Temple and Schur bounds for Mn₃Fe as a cubane

Sites 1, 2, 4 are Mn³⁺ (s = 2); site 3 is Fe³⁺ (s = 5/2). H = Σ J Sᵢ·Sⱼ over 6 bonds (model values, cm⁻¹):
J = 34 on 3–4
J = 30 on 1–3, 2–3
J = 11 on 1–4
J = 10 on 1–2, 2–4
Bound E(S), the lowest energy of total spin S, and find the ground state's spin.

Bounds are rounded outwards (lower ones down, upper ones up), and the squared elements w and the terms of Schur's sum are rounded up. Errors and differences come from the printed numbers.

With S(…) summing spins, H is H₀ = 11 S₁·S₄ + 10 S(1,4)·S₂ + 30 S(1,2,4)·S₃ plus V = 4 S₃·S₄. If S(1,4) and S(1,2,4) have spins a and b, H₀ has Kambe's levels ε = 0.5 a(a+1) − 10 b(b+1) + 15 S(S+1) − 227.25. Also 4 S₃·S₄ ≥ −4×2×(5/2 + 1) = −28.

By Weyl, a sector's nth level is at least its nth ε − 28; ρ is this bound for n = 2. Its first Kambe state has ⟨H⟩ = η ≥ E, where each bond of V adds J × projection factors × the dot product of the groups it joins. V's squared elements w to other states follow from 6j symbols, and only nonzero ones are listed. Temple gives E ≥ η − Σw/(ρ − η) if η < ρ. The Schur complement gives E ≥ L if L < ρ and Σ w/(ε − 28 − L) ≤ η − L.

S = 7/2, 18 multiplets: (a, b) = (4, 6) at ε = −401, (3, 5) at −285, (4, 5) at −281, (2, 4) at −188, …
  η = −401 + 4×(1/3)×(−35/2) = −1273/3, between −424.3334 and −424.3333, and ρ = −313.
  To (3, 5) at −285: w = 4²×455/264 < 27.58
  To (4, 5) at −281: w = 4²×455/792 < 9.192
  Temple: E ≥ −424.3334 − 36.772/111.3333 ≥ −424.664.
  Schur: L = −424.66 works, as 27.58/111.66 + 9.192/115.66 ≤ 0.247 + 0.0795 = 0.3265 ≤ 0.3266.

S = 5/2, 18 multiplets: (a, b) = (3, 5) at ε = −390, (4, 5) at −386, (2, 4) at −293, (3, 4) at −290, …
  η = −390 + 4×(3/10)×(−15) = −408, and ρ = −414.
  To (4, 5) at −386: w = 4²×3/4 = 12
  To (2, 4) at −293: w = 4²×55/21 < 41.91
  To (3, 4) at −290: w = 4²×11/24 < 7.334
  To (4, 4) at −286: w = 4²×1/168 < 0.09524
  Temple fails, as η ≥ ρ.
  Schur: L = −415.677 works, as 12/1.677 + 41.91/94.677 + 7.334/97.677 + 0.09524/101.677 ≤ 7.1557 + 0.4427 + 0.0751 + 0.001 = 7.6745 ≤ 7.677.

Diagonalization certifies −424.62097 ≤ E(7/2) ≤ −424.62096. Errors from that upper end, relative to η − E ≈ −424.3333 + 424.62096 = 0.28766, with Schur and Ritz keeping the lowest Kambe states exactly:
  Weyl: ≥ −429 (1522%)
  Temple: ≥ −424.664 (15%)
  1 state: ≥ −424.66 (14%), ≤ −424.3333 (100%)
  2 states: ≥ −424.6272 (2.2%), ≤ −424.552 (24%)
  3 states: ≥ −424.62110 (0.049%), ≤ −424.6198 (0.40%)
  5 states: ≥ −424.62098 (<0.01%), ≤ −424.62091 (0.017%)
Second-order perturbation theory, −424.3333 − 27.58/116 − 9.192/120 ≈ −424.648, is too low by 9.4% of η − E.

For other spins Weyl gives E(3/2) ≥ −396 from (2, 4), E(1/2) ≥ −363 from (1, 3), E(9/2) ≥ −294 from (4, 6), and no less for the rest. So S = 7/2 is lowest, by between −415.677 + 424.62096 = 8.94396 and −408 + 424.62097 = 16.62097 cm⁻¹.